Order of two Bloch levels at M in a simple cubic lattice with space group Pn3̄m

A particle in the infinite continuum has H = −∇² + V, with

V = −0.1 C₁ + 0.6 C₂
C₁ = cos(x + y) − cos(x − y) + cyclic
C₂ = cos x cos y cos z

Lengths are in units of a/2π and energies of (2πħ/a)²/2m, for a cube of side a. Reciprocal vectors G = (h, j, l) have integer entries, and |G|² = h² + j² + l².

At Bloch vector k = (1/2, 1/2, 0), sector A is even under (x, y, z) → (−y + π, −x + π, z) and (y, x, z), and odd under (x + π, y + π, −z). Sector B is even under (y, x, z), and odd under (−y + π, −x + π, z) and (x + π, y + π, −z). Bound their lowest levels, E_A and E_B, and Δ = E_B − E_A. “+ cyclic” adds the two images, under x → y → z → x, of all the terms before it in its sum.

Bounds are rounded outwards (lower ones down, upper ones up). Percentages, and bounds on Δ for this V, come from the printed numbers.

Term by term V ≥ −(0.1×6 + 0.6×1) = −1.2, and subdividing the cell proves V ≥ v = −0.601.

Sector A has symmetrized waves of kinetic energy 0.5, 1.5, 1.5, …, of which 14 are needed.

function | kinetic energy t | mean square
f₁ = sin(x/2 + y/2) | 0.5 | 1/2
f₂ = sin(x/2 + y/2) cos z | 1.5 | 1/4
f₃ = cos(x/2 − y/2) sin z | 1.5 | 1/4
f₄ = sin(3x/2 − y/2) − sin(x/2 − 3y/2) | 2.5 | 1
f₅ = cos(3x/2 + y/2) sin z + cos(x/2 + 3y/2) sin z | 3.5 | 1/2
f₆ = sin(3x/2 − y/2) cos z − sin(x/2 − 3y/2) cos z | 3.5 | 1/2
f₇ = sin(3x/2 + 3y/2) | 4.5 | 1/2
f₈ = sin(x/2 + y/2) cos 2z | 4.5 | 1/4
f₉ = cos(x/2 − y/2) sin 2z | 4.5 | 1/4
f₁₀ = sin(3x/2 + 3y/2) cos z | 5.5 | 1/4
f₁₁ = cos(3x/2 − 3y/2) sin z | 5.5 | 1/4
f₁₂ = cos(3x/2 + y/2) sin 2z + cos(x/2 + 3y/2) sin 2z | 6.5 | 1/2
f₁₃ = sin(3x/2 − y/2) cos 2z − sin(x/2 − 3y/2) cos 2z | 6.5 | 1/2
f₁₄ = cos(3x/2 − 3y/2) sin 2z | 8.5 | 1/4

C₁f₁ = −(1/2) f₁ − 2 f₃ − (1/2) f₄ + f₅ + (1/2) f₇
C₂f₁ = −(1/4) f₂ + (1/4) f₆ + (1/4) f₁₀
Vf₁ = 0.05 f₁ − 0.15 f₂ + 0.2 f₃ + 0.05 f₄ − 0.1 f₅ + 0.15 f₆ − 0.05 f₇ + 0.15 f₁₀
C₁f₃ = −f₁ − (1/2) f₃ − (1/2) f₄ + (1/2) f₅ + f₈ − (1/2) f₁₁ + (1/2) f₁₃
C₂f₃ = (1/8) f₉ + (1/8) f₁₂ + (1/8) f₁₄
Vf₃ = 0.1 f₁ + 0.05 f₃ + 0.05 f₄ − 0.05 f₅ − 0.1 f₈ + 0.075 f₉ + 0.05 f₁₁ + 0.075 f₁₂ − 0.05 f₁₃ + 0.075 f₁₄

So f₁ has energy θ = 0.5 + 0.05 = 0.55, and squared couplings (after normalization) w₂ = 0.15²/2 = 0.01125, w₃ = 0.2²/2 = 0.02, w₄ = 0.05²×2 = 0.005, w₅ = 0.1² = 0.01, w₆ = 0.15² = 0.0225, w₇ = 0.05² = 0.0025 and w₁₀ = 0.15²/2 = 0.01125. Orthogonal to f₁ and f₃, H ≥ t + v ≥ 1.5 − 0.601 = 0.899. So E = 0.4854 is a lower bound if the Schur complement of H − E on f₁ and f₃ is nonnegative. Each other function lowers that by at most the product of its couplings over t + v − E, which leaves 1/2 × [[a, b], [b, c]], with
a = 0.0646 − 0.01125/0.4136 − 0.005/1.4136 − 0.0325/2.4136 − 0.0025/3.4136 − 0.01125/4.4136 ≥ 0.01711
c = 0.5323 − 0.005/1.4136 − 0.0025/2.4136 − 0.0078125/3.4136 − 0.00125/4.4136 − 0.008125/5.4136 − 0.0028125/7.4136 ≥ 0.52327
|b| = |0.1 − 0.005/1.4136 − 0.005/2.4136| ≤ 0.0944
As a > 0 and ac ≥ b², E_A ≥ 0.4854. From above, f₁ + u f₃ has energy (0.55 + 0.2 u + 0.775 u²)/(1 + 0.5 u²), and u = −0.2 gives E_A ≤ 0.5304.

Sector B starts at t = 0.5, 1.5, 2.5, …, of which eleven are needed.

function | t | mean square
g₁ = cos(x/2 + y/2) | 0.5 | 1/2
g₂ = cos(x/2 + y/2) cos z | 1.5 | 1/4
g₃ = cos(3x/2 − y/2) + cos(x/2 − 3y/2) | 2.5 | 1
g₄ = sin(3x/2 + y/2) sin z + sin(x/2 + 3y/2) sin z | 3.5 | 1/2
g₅ = cos(3x/2 − y/2) cos z + cos(x/2 − 3y/2) cos z | 3.5 | 1/2
g₆ = cos(3x/2 + 3y/2) | 4.5 | 1/2
g₇ = cos(x/2 + y/2) cos 2z | 4.5 | 1/4
g₈ = cos(3x/2 + 3y/2) cos z | 5.5 | 1/4
g₉ = sin(3x/2 + y/2) sin 2z + sin(x/2 + 3y/2) sin 2z | 6.5 | 1/2
g₁₀ = cos(3x/2 − y/2) cos 2z + cos(x/2 − 3y/2) cos 2z | 6.5 | 1/2
g₁₁ = cos(3x/2 + 3y/2) cos 2z | 8.5 | 1/4

C₁g₁ = (1/2) g₁ − (1/2) g₃ − g₄ + (1/2) g₆
C₂g₁ = (1/4) g₂ + (1/4) g₅ + (1/4) g₈
Vg₁ = −0.05 g₁ + 0.15 g₂ + 0.05 g₃ + 0.1 g₄ + 0.15 g₅ − 0.05 g₆ + 0.15 g₈
C₁g₂ = (1/2) g₂ − (1/2) g₅ + (1/2) g₈ − (1/2) g₉
C₂g₂ = (1/8) g₁ + (1/8) g₃ + (1/8) g₆ + (1/8) g₇ + (1/8) g₁₀ + (1/8) g₁₁
Vg₂ = 0.075 g₁ − 0.05 g₂ + 0.075 g₃ + 0.05 g₅ + 0.075 g₆ + 0.075 g₇ − 0.05 g₈ + 0.05 g₉ + 0.075 g₁₀ + 0.075 g₁₁

Here θ = 0.5 − 0.05 = 0.45, and w₂ = 0.15²/2 = 0.01125, w₃ = 0.05²×2 = 0.005, w₄ = 0.1² = 0.01, w₅ = 0.15² = 0.0225, w₆ = 0.05² = 0.0025 and w₈ = 0.15²/2 = 0.01125. Keeping g₁ and g₂, with E = 0.4208 below 2.5 − 0.601:
a = 0.0292 − 0.005/1.4782 − 0.0325/2.4782 − 0.0025/3.4782 − 0.01125/4.4782 ≥ 0.00947
c = 0.5146 − 0.01125/1.4782 − 0.0025/2.4782 − 0.0084375/3.4782 − 0.00125/4.4782 − 0.008125/5.4782 − 0.0028125/7.4782 ≥ 0.50141
|b| = |0.075 − 0.0075/1.4782 − 0.0075/2.4782 + 0.00375/3.4782 + 0.00375/4.4782| ≤ 0.06882
As a > 0 and ac ≥ b², E_B ≥ 0.4208. From above, g₁ + u g₂ has energy (0.45 + 0.15 u + 0.725 u²)/(1 + 0.5 u²), and u = −0.15 gives E_B ≤ 0.4389.

So far −0.1096 ≤ Δ ≤ −0.0465, which already puts B lower. Now let P project on a sector's n functions of least kinetic energy, listed above or not. Ritz's upper bound ignores the rest. Schur's lower bound keeps the couplings to them, but lowers V to −0.601 among them. Aronszajn's lowers W = V + 0.601 ≥ 0 to WP(PWP)⁻¹PW, and also bounds the second level, which Temple's inequality needs.

sector | n | Ritz (upper) | Schur | Aronszajn | Temple | (upper − best lower)/splitting | time
A | 1 | 0.550 | 0.458 | 0.468 | 0.313 | 103% | 4 ms
A | 3 | 0.520 | 0.499 | 0.500 | 0.467 | 25% | 5 ms
A | 9 | 0.5061 | 0.5035 | 0.5035 | 0.4947 | 3.3% | 6 ms
A | 23 | 0.503831 | 0.503818 | 0.503818 | 0.503709 | 0.016% | 7 ms
A | 55 | 0.50381928 | 0.50381926 | 0.50381926 | 0.50381917 | 2.5×10⁻⁵% | 10 ms
B | 1 | 0.450 | 0.407 | 0.410 | 0.322 | 50% | 5 ms
B | 3 | 0.438 | 0.421 | 0.422 | 0.391 | 20% | 6 ms
B | 7 | 0.4271 | 0.4242 | 0.4242 | 0.4143 | 3.7% | 4 ms
B | 18 | 0.424586 | 0.424573 | 0.424573 | 0.424465 | 0.016% | 5 ms
B | 41 | 0.42457398 | 0.42457396 | 0.42457396 | 0.42457388 | 2.5×10⁻⁵% | 8 ms

Hence −0.07924532 ≤ Δ ≤ −0.07924528, and B is lower. Among all the levels at this k (uncertified), E_A is shared by bands 3 and 4 and E_B is shared by bands 1 and 2.

First-order perturbation theory gives Δ = −0.1. Second order gives 0.55 − 0.03125/1 − 0.005/2 − 0.0325/3 − 0.0025/4 − 0.01125/5 ≈ 0.50254 for A, which is provably too low, by about 1.6% of |Δ|. For B it gives 0.45 − 0.01125/1 − 0.005/2 − 0.0325/3 − 0.0025/4 − 0.01125/5 ≈ 0.42254, which is provably too low, by about 2.6% of |Δ|.

By Hellmann–Feynman, ⟨C⟩ is a level's slope in that term's amplitude. The means in the converged states are uncertified, and the last column is proved.

term | mean in f₁ | in state A | in g₁ | in state B | Δ without the term
C₁ | −1/2 | −0.04 | 1/2 | 0.60 | [−0.000001, 0.000001]
C₂ | 0 | −0.07 | 0 | −0.06 | [−0.0818, −0.0817]